Order of two Bloch levels at M in a simple cubic lattice with space group Pm3̄n

A particle in the infinite continuum has H = −∇² + V, with

V = 4 C₁
C₁ = cos 3x cos 2y − cos 3x cos 2z + cyclic

Lengths are in units of a/2π and energies of (2πħ/a)²/2m, for a cube of side a. Reciprocal vectors G = (h, j, l) have integer entries, and |G|² = h² + j² + l².

At Bloch vector k = (1/2, 1/2, 0), sector A is even under (x, y, z) → (x, y, −z), and odd under (−x, y, z) and (x, −y, z). Sector B is even under (−x, y, z) and (x, y, −z), and odd under (y + π, x + π, z + π). Bound their lowest levels, E_A and E_B, and Δ = E_B − E_A. “+ cyclic” adds the two images, under x → y → z → x, of all the terms before it in its sum.

Bounds and percentage ranges are rounded outwards (lower limits down, upper ones up), and each term in a sum's upper bound is rounded up. Percentages and bounds on Δ come from the printed numbers.

Term by term V ≥ −(4×6) = −24, and subdividing the cell proves V ≥ v = −16.1.

Sector A has symmetrized waves of kinetic energy 0.5, 1.5, 2.5, …, of which 15 are needed.

function | kinetic energy t | mean square
f₁ = sin(x/2) sin(y/2) | 0.5 | 1/4
f₂ = sin(5x/2) sin(3y/2) | 8.5 | 1/4
f₃ = sin(3x/2) sin(5y/2) | 8.5 | 1/4
f₄ = sin(5x/2) sin(y/2) cos 2z | 10.5 | 1/8
f₅ = sin(x/2) sin(5y/2) cos 2z | 10.5 | 1/8
f₆ = sin(3x/2) sin(y/2) cos 3z | 11.5 | 1/8
f₇ = sin(x/2) sin(3y/2) cos 3z | 11.5 | 1/8
f₈ = sin(7x/2) sin(3y/2) | 14.5 | 1/4
f₉ = sin(3x/2) sin(7y/2) | 14.5 | 1/4
f₁₀ = sin(5x/2) sin(y/2) cos 3z | 15.5 | 1/8
f₁₁ = sin(x/2) sin(5y/2) cos 3z | 15.5 | 1/8
f₁₂ = sin(7x/2) sin(y/2) cos 2z | 16.5 | 1/8
f₁₃ = sin(x/2) sin(7y/2) cos 2z | 16.5 | 1/8
f₁₄ = sin(7x/2) sin(5y/2) | 18.5 | 1/4
f₁₅ = sin(5x/2) sin(7y/2) | 18.5 | 1/4

C₁f₁ = (1/4) f₂ − (1/4) f₃ + (1/2) f₄ − (1/2) f₅ − (1/2) f₆ + (1/2) f₇ − (1/4) f₈ + (1/4) f₉ + (1/2) f₁₀ − (1/2) f₁₁ − (1/2) f₁₂ + (1/2) f₁₃ + (1/4) f₁₄ − (1/4) f₁₅
Vf₁ = f₂ − f₃ + 2 f₄ − 2 f₅ − 2 f₆ + 2 f₇ − f₈ + f₉ + 2 f₁₀ − 2 f₁₁ − 2 f₁₂ + 2 f₁₃ + f₁₄ − f₁₅

So f₁ has energy θ = 0.5, and squared couplings (after normalization) w₂ = 1² = 1, w₃ = 1² = 1, w₄ = 2²/2 = 2, w₅ = 2²/2 = 2, w₆ = 2²/2 = 2, w₇ = 2²/2 = 2, w₈ = 1² = 1, w₉ = 1² = 1, w₁₀ = 2²/2 = 2, w₁₁ = 2²/2 = 2, w₁₂ = 2²/2 = 2, w₁₃ = 2²/2 = 2, w₁₄ = 1² = 1 and w₁₅ = 1² = 1. W = V − v is nonnegative with mean 16.1 in f₁, so Cauchy–Schwarz gives W ≥ |Wf₁⟩⟨Wf₁|/⟨f₁, Wf₁⟩ (Aronszajn). This rank-one term lifts the lowest level of −∇² + v from −15.6 to at least E, for any E between that and the next level, −14.6, at which Σ w/(t + v − E) ≤ 16.1²/(E + 15.6) − 16.1. At E = −14.61 the left side is 2/7.01 + 4/9.01 + 4/10.01 + 2/13.01 + 4/14.01 + 4/15.01 + 2/17.01 ≤ 0.286 + 0.444 + 0.400 + 0.154 + 0.286 + 0.267 + 0.118 = 1.955 and the right is at least 245.728, so E_A ≥ −14.61. V averages 0 in f₄, so f₁ + u f₄ has energy (0.5 + 2 u + 5.25 u²)/(1 + 0.5 u²), and u = −0.2 gives E_A ≤ 0.31.

Sector B starts at t = 0.5, 2.5, 3.5, …, of which nine are needed.

function | t | mean square
g₁ = cos(x/2) sin(y/2) | 0.5 | 1/4
g₂ = cos(5x/2) sin(3y/2) − cos(3x/2) sin(5y/2) | 8.5 | 1/2
g₃ = cos(5x/2) sin(y/2) cos 2z + cos(x/2) sin(5y/2) cos 2z | 10.5 | 1/4
g₄ = cos(3x/2) sin(y/2) cos 3z + cos(x/2) sin(3y/2) cos 3z | 11.5 | 1/4
g₅ = cos(5x/2) sin(5y/2) | 12.5 | 1/4
g₆ = cos(7x/2) sin(3y/2) + cos(3x/2) sin(7y/2) | 14.5 | 1/2
g₇ = cos(5x/2) sin(y/2) cos 3z − cos(x/2) sin(5y/2) cos 3z | 15.5 | 1/4
g₈ = cos(7x/2) sin(y/2) cos 2z − cos(x/2) sin(7y/2) cos 2z | 16.5 | 1/4
g₉ = cos(7x/2) sin(5y/2) − cos(5x/2) sin(7y/2) | 18.5 | 1/2

C₁g₁ = −(1/4) g₂ − (1/2) g₃ + (1/2) g₄ + (1/2) g₅ − (1/4) g₆ + (1/2) g₇ − (1/2) g₈ + (1/4) g₉
Vg₁ = −g₂ − 2 g₃ + 2 g₄ + 2 g₅ − g₆ + 2 g₇ − 2 g₈ + g₉

Here θ = 0.5, and w₂ = 1²×2 = 2, w₃ = 2² = 4, w₄ = 2² = 4, w₅ = 2² = 4, w₆ = 1²×2 = 2, w₇ = 2² = 4, w₈ = 2² = 4 and w₉ = 1²×2 = 2. Now W has mean 16.1, and E = −13.61 lies between −15.6 and −13.6. The sum is 2/6.01 + 4/8.01 + 4/9.01 + 4/10.01 + 2/12.01 + 4/13.01 + 4/14.01 + 2/16.01 ≤ 0.333 + 0.500 + 0.444 + 0.400 + 0.167 + 0.308 + 0.286 + 0.125 = 2.563, against 16.1²/1.99 − 16.1 ≥ 114.156, so E_B ≥ −13.61. V averages 2 in g₃, so g₁ + u g₃ has energy (0.5 − 4 u + 12.5 u²)/(1 + u²), and u = 0.16 gives E_B ≤ 0.18.

So far −13.92 ≤ Δ ≤ 14.79, which leaves the order open. Now let P project on a sector's n functions of least kinetic energy, listed above or not. Ritz's upper bound ignores the rest. Schur's lower bound keeps the couplings to them, but lowers V to −16.1 among them. Aronszajn's lowers W = V + 16.1 ≥ 0 to WP(PWP)⁻¹PW, and also bounds the second level, which Temple's inequality needs.

sector | n | Ritz (upper) | Schur | Aronszajn | Temple | (upper − best lower)/splitting | time
A | 1 | 0.50 | −14.61 | −14.61 | no bound | 1.5×10⁴% | 6 ms
A | 4 | 0.50 | −12.61 | −12.61 | no bound | 1.3×10⁴% | 6 ms
A | 9 | 0.50 | −10.24 | −9.73 | no bound | 1.0×10⁴% | 8 ms
A | 21 | 0.22 | −7.37 | −6.40 | no bound | 6579% | 12 ms
A | 52 | −1.49 | −2.49 | −2.24 | −101.36 | 745% | 26 ms
A | 119 | −1.73 | −1.88 | −1.86 | −7.32 | 129% | 78 ms
A | 233 | −1.8145 | −1.8250 | −1.8245 | −2.4519 | 9.9% | 0.2 s
B | 1 | 0.50 | −13.61 | −13.61 | no bound | 1.4×10⁴% | 5 ms
B | 3 | 0.50 | −11.78 | −11.62 | no bound | 1.2×10⁴% | 6 ms
B | 7 | 0.50 | −9.07 | −8.68 | no bound | 9123% | 7 ms
B | 16 | −0.79 | −4.60 | −3.91 | no bound | 3101% | 8 ms
B | 37 | −1.72 | −2.14 | −2.06 | −10.94 | 338% | 13 ms
B | 84 | −1.885 | −1.934 | −1.931 | −3.436 | 46% | 34 ms
B | 185 | −1.91935 | −1.92030 | −1.92026 | −1.97955 | 0.90% | 0.1 s
B | 307 | −1.920113 | −1.920144 | −1.920143 | −1.922822 | 0.030% | 0.3 s

Hence −0.105643 ≤ Δ ≤ −0.095613, and B is lower. The table's percentages take the splitting as 0.100628.

First-order perturbation theory gives Δ = 0, missing the splitting. Second order gives 0.5 − 2/8 − 4/10 − 4/11 − 2/14 − 4/15 − 4/16 − 2/18 ≈ −1.28427 for A, which is provably too high, by 501% to 566% of |Δ|. For B it gives 0.5 − 2/8 − 4/10 − 4/11 − 4/12 − 2/14 − 4/15 − 4/16 − 2/18 ≈ −1.61760, which is provably too high, by 286% to 317% of |Δ|.

Against E_A ≈ −1.8, at n = 9 the Ritz value, 0.6, is 2.4 too high and the Schur bound, −10.3, is 8.5 too low. The omitted part of the state has mean kinetic energy 12 and mean potential −6 (uncertified), where the bound assumes −16.1. Giving every omitted function the least of their kinetic energies, 6.5, makes the Schur bound −12.0, which multiplies its error by 1.2. Using the floor −24 instead makes the Schur bound −17.9, which multiplies its error by 1.9.